Particular solutions in a convex quadrilateral

The vertices are A(0, 0), B(2, 0), C(4, 1) and D(0, 2), anticlockwise. Enclose the lowest eigenvalues of the continuum −∇² with hard walls.

Bounds are rounded outwards (lower ones down, upper ones up), and the relative error ε is rounded up.

In polar coordinates about a corner, with θ = 0 on the next side and continuous across the polygon, write [ν] = J_ν(2.22r) sin νθ. If ν is a multiple of 180°/angle, this vanishes on both adjacent sides. The sum u of the terms below solves −∇²u = 2.22²u exactly, and is fitted to be small on the walls. Every fit starts from an accurate finite-element estimate of the level.

corner | angle | terms | r, θ at (1.2, 0.8) | value there
A | 90° | 0.11[2] + 0.03[4] + 0.02[6] | 1.442, 33.7° | 0.052
B | 153.43° | 1.2[1.173] − 0.75[2.346] + 0.54[3.519] + 0.46[4.693] − 0.98[5.866] | 1.131, 108.4° | 0.802
C | 40.60° | 0.04[4.433] | 2.807, 18.1° | 0.015
D | 75.96° | 0.27[2.370] − 0.19[4.739] | 1.697, 45.0° | 0.132

side | u at its midpoint, corner by corner | proved bound on its size along the side
AB | 0.0062 + 0.0042 = 0.0104 | 0.011
BC | −0.0017 + 0.0001 = −0.0016 | 0.012
CD | −0.0101 + 0.0163 = 0.0062 | 0.020
DA | 0.009 − 0.006 = 0.003 | 0.029

On the disc of radius 0.8 about (1.2, 0.8), the angular mean of u is 1.001 J₀(2.22r), whose square integrates to 1.001²π×0.8²(J₀² + J₁²), with J₀ = 0.354 and J₁ = 0.581 at the rim. So ‖u‖ ≥ 0.965. Then ε = (wall maximum)√area/‖u‖ ≤ 0.029√5/0.965 ≤ 0.068, and Moler–Payne puts a level between 2.22²/(1 ± ε), in [4.61, 5.29]. It is λ₁, since finite elements prove λ₂ ≥ 8.77. Longer sums, with the wavenumber refitted, give:

terms | relative error ε | lower | upper | time
16 | 0.017 | 4.87 | 5.05 | 0.1 s
24 | 0.00080 | 4.9550 | 4.9630 | 0.2 s
32 | 1.5×10⁻⁵ | 4.95888 | 4.95904 | 0.2 s
40 | 2.0×10⁻⁷ | 4.9589616 | 4.9589636 | 0.3 s

With one corner left out and all 32 terms placed at the others, ε is 0.021 without B (ν = 1.173), 0.00033 without D (ν = 2.370), 0.00026 without A (ν = 2) and 1.2×10⁻⁵ without C (ν = 4.433).

Higher levels are enclosed in the same way, and numbered by finite-element bounds on their neighbours.

level | the one before ≤ | the next ≥ | ε, 40 terms | enclosure
2 | 4.96 | 14.0 | 4.3×10⁻⁶ | 8.843380 to 8.843457
3 | 8.85 | 15.1 | 1.3×10⁻⁵ | 14.18762 to 14.18800
4 | 14.2 | 19.7 | 6.8×10⁻⁶ | 15.34962 to 15.34984